Zero-point energy of ¹¹⁴Cd¹²⁷I from local energies

The ²Σ⁺ state of ¹¹⁴Cd¹²⁷I, not rotating and with electron spin ignored, is modelled in cm⁻¹ on the whole line by

H = −0.5504 d²/dx² + V, V = 13220y² + 500y³ + 300y⁴, y = 1 − e⁻ˣ < 1.

Here x = 1.4(r − 2.707) for a bond length r in Å, and the reduced mass 60.026 u gives the kinetic coefficient K = 0.5504. V was fitted to CCSD(T)/def2-TZVPP energies from 2.53 to 3.08 Å (rms error 2 cm⁻¹ about its unrounded minimum) and made to keep a single well outside that range; the rounded numbers define H.

Enclose the lowest eigenvalue E₀, and test the spectroscopic formulas for ¹¹⁴Cd¹²⁷I against it. All claims are about this model, not about experiment.

Bounds, including any figure marked "at least", are rounded outwards (lower ones down, upper ones up). Slacks and percentages come from the printed numbers.

Expanding, V = 13220(x² − 0.9622x³ + 0.5493x⁴ + …). Perturbation theory then gives levels Y₀₀ + ωₑ(v + ½) − ωₑxₑ(v + ½)², with ωₑ = 2√(0.5504·13220) = 170.6023212, ωₑxₑ = 0.5019156 and Dunham's constant Y₀₀ = 0.0019095.

A Morse curve D(y − η)² has levels (2v + 1)√(KD)(1 − η) − K(v + ½)². With D = 13015 and η = −0.00011, V minus that curve is about −0.0001575 − 2.863y + 205y² + 500y³ + 300y⁴, which is at least −0.01 (lowest at y = 0.007). So

E₀ ≥ √(0.5504·13015)·1.00011 − 0.5504/4 − 0.01 ≥ 84.49.

For A = d/dx + W(y), H = K A†A + U with U = V − KW² + K(1 − y)dW/dy, so E₀ ≥ min U. A linear W repeats the Morse comparison. A term wy² in W would cancel the 500y³ at w ≈ 2.93, and keeps U bounded below for |w| < √(300/0.5504) = 23.3. Take

W = −0.4811 + 154.98y + 2.93y²,
U ≈ 85.1736 + 0.0009665y − 1.621y² + 0.1362y³ + 295.3y⁴.

U has minima 85.17130 at y = −0.053 and 85.17144 at y = 0.052, so E₀ ≥ 85.1713. That removes 99% of the Morse bound's slack. It is still 0.0063 under the best upper bound below, 85.1775744. In an uncertified grid solution the discarded K⟨A†A⟩ accounts for under 10⁻⁵ cm⁻¹, and the rest is the mean of U above the bound.

From above, take φ = exp(−154.53x − 155e⁻ˣ). Integrating by parts, 310⟨yⁿ⁺¹⟩ = (0.94 − n)⟨yⁿ⟩ + n⟨yⁿ⁻¹⟩, so ⟨y⟩ = 0.003032, ⟨y²⟩ = 0.00322521956, ⟨y³⟩ = 8.5348×10⁻⁶ and ⟨y⁴⟩ = 3.1155×10⁻⁵. The kinetic energy is 0.5504·154.53/2, and

E₀ ≤ ⟨H⟩ ≈ 42.5266560 + 42.6374026 + 0.0042674 + 0.0093465, at most 85.177673.

The local energy Hφ/φ ≈ 85.19 − 5.119y − 3.36y² + 500y³ + 300y⁴ has variance σ² = 0.049465. Also V ≥ 13000y², which puts E₁ above 252.5. Temple's inequality, E₀ ≥ ⟨H⟩ − σ²/(E₁ − ⟨H⟩), then lowers ⟨H⟩ by 0.049465/(252.5 − 85.177673) ≈ 0.0002956, to E₀ ≥ 85.177376.

Now multiply φ by a polynomial F(y). Any positive ψ gives Barta's bound E₀ ≥ min Hψ/ψ, which is the factorization with W = −ψ′/ψ; a linear program chooses F for it. Temple's bound uses the F of lowest energy (Ritz's). Each slack is the distance below 85.1775744, relative to the anharmonic shift |E₀ − ωₑ/2| = 0.124.

degree ≤ | Barta | slack | Temple | slack | Ritz (upper) | time
0 | −157.81 | 196000% | 85.177376 | 0.16% | 85.177673 | 200 ms
2 | 84.70 | 385% | 85.17738 | 0.16% | 85.177671 | 400 ms
4 | 85.161 | 13% | 85.1775742 | 0.00016% | 85.1775744 | 500 ms
6 | 85.17709 | 0.39% | 85.1775743 | 8.1×10⁻⁵% | 85.1775744 | 700 ms
8 | 85.1775694 | 0.0040% | 85.1775743 | 8.1×10⁻⁵% | 85.1775744 | 2.2 s

Barta's certificate for degree ≤ 6 is F = 1 + 0.011168y + 0.01242y² − 0.9656y³ − 1.177y⁴ − 0.82y⁵ + 1.94y⁶. Its local energy dips to 85.177103 at y = −0.111, 85.177099 at y = −0.008 and 85.177099 at y = 0.088, while φ has an rms width of 0.057 in y. Sturm's theorem shows that neither F nor (H − 85.17709)(Fφ)/φ has a root with y ≤ 1.

Barta's bound passes Temple's for φ alone at degree 8. For ¹¹⁴Cd¹²⁷I the best enclosure is 85.1775743 ≤ E₀ ≤ 85.1775744 cm⁻¹. Hence ωₑ/2 = 85.301 is too high by at least 0.12, ωₑ/2 − ωₑxₑ/4 = 85.17568 is too low by at least 0.0018 and ωₑ/2 − ωₑxₑ/4 + Y₀₀ = 85.1775912 is too high by at least 1.6×10⁻⁵.

Gaps and ratios use the printed bounds unless stated. Intermediate decimals and uncertified values are each rounded from full precision. The final lower bound is the table's at degree 6, and the worked certificates are lower rungs.